Stretching zero-point energy of ClSN

Consider the 2 bonds of ClSN, leaving out all other motion: 1 is S–Cl (2.195 Å, a = 1.25 Å⁻¹); 2 is N–S (1.448 Å, a = 2.12 Å⁻¹). With Δrᵢ a bond's extension and aᵢ its Morse parameter, let xᵢ = aᵢΔrᵢ ∈ ℝ, pᵢ = −i∂/∂xᵢ and yᵢ = 1 − exp(−xᵢ). Wilson's kinetic matrix and B3LYP/def2-TZVPP force constants, rounded and without couplings under 0.4%, give symmetric matrices g and f. In cm⁻¹, H = p·gp + y·fy, with

p·gp = 1.58p₁² + 7.78p₂² − 1.3p₁p₂,
y·fy = 22900y₁² + 61900y₂² + 5800y₁y₂.

Bound its lowest eigenvalue E. All claims are about this model, not about experiment.

Bounds, including any figure marked "at least" or "at most", are rounded outwards (lower ones down, upper ones up); within lower bounds, ε and d·η/2 are rounded up, and the bonds' energies down, while the full N is shrunk slightly. The percentages below come from the printed numbers.

Uncoupled, each bond would be a Morse oscillator with energy √(gᵢᵢfᵢᵢ) − gᵢᵢ/4, in all 189.821 + 692.016 = 881.837. Since |2gᵢⱼpᵢpⱼ| ≤ ε(gᵢᵢpᵢ² + gⱼⱼpⱼ²) for ε = |gᵢⱼ|/√(gᵢᵢgⱼⱼ), and likewise for f, paying for the cross terms leaves the shares (0.814, 0.814) of the gᵢᵢ and (0.922, 0.922) of the fᵢᵢ. So E ≥ 164.46 + 599.6 = 764.06, and with one quantum in bond 1 the next level is at least 1091.06.

Completing a square with any vector field F(x) gives p·gp ≥ div F − F·g⁻¹F. Take F = N(y − η) for a matrix N with diagonal d, so that div F = Σdᵢ(1 − yᵢ), and put η = f⁻¹d/2. What remains is a quadratic form, and

E ≥ tr N − d·η/2 whenever f − Nᵀg⁻¹N ⪰ 0.

For N = diag(168.9, 667.7) that matrix has the pivots 4200, 3.24, and E ≥ 836.6 − 2.01. The choice N = √(gf) makes the matrix vanish. Its trace is half the sum of the harmonic frequencies 373.7, 1384.3, which before their rounding is at least 879.0057. It has d = (186.15, 692.86) and η = (0.00338, 0.00544), whose unrounded values give d·η/2 ≤ 2.1983. A rounded version that passes the test exactly is N = [186.14, −40.56; 8.73, 692.84], which gives 876.781.

From above, take the product of exp(−bᵢ(1 − mᵢ)xᵢ + bᵢyᵢ), with b = (120.4, 89.2) and means ⟨y⟩ = m = (0.00346, 0.00544). Its energy is 439.89 (kinetic) + 439.86 (variances) + 2.22 (m·fm). Ritz's method multiplies it by polynomials in y. Each distance below is to the best opposite bound, 876.81356 or 876.81380, relative to the anharmonic correction 2.1983.

method | bound | distance | time
N diagonal | ≥ 834.59 | 1920% | 20 ms
N full (4 entries) | ≥ 876.8074 | 0.29% | 4 ms
degree 0 (1 function) | ≤ 882.0 | 236% | 10 ms
degree 2 (6 functions) | ≤ 876.867 | 2.4% | 10 ms
degree 4 (15 functions) | ≤ 876.81455 | 0.045% | 20 ms
degree 6 (28 functions) | ≤ 876.81380 | 0.011% | 10 ms

Temple's inequality, with the variance 0.04854 at degree 6 and the next level's bound 1091.06, gives E ≥ 876.81356. That beats the full N. So 876.81356 ≤ E ≤ 876.81380 for ClSN, and the uncoupled value is too high by at least 5.0.

Relative to the diagonal, bonds 1 and 2 are coupled by −0.185 in g and 0.077 in f, and their y's have correlation −0.108 in the Ritz state. Ignoring it costs at most 43 from below (N diagonal) and at most 5.2 from above (a product).

Gaps and ratios use the printed bounds unless stated. Intermediate decimals and uncertified values are each rounded from full precision. The final lower bound is from Temple's inequality. The rounded N that is printed proves less.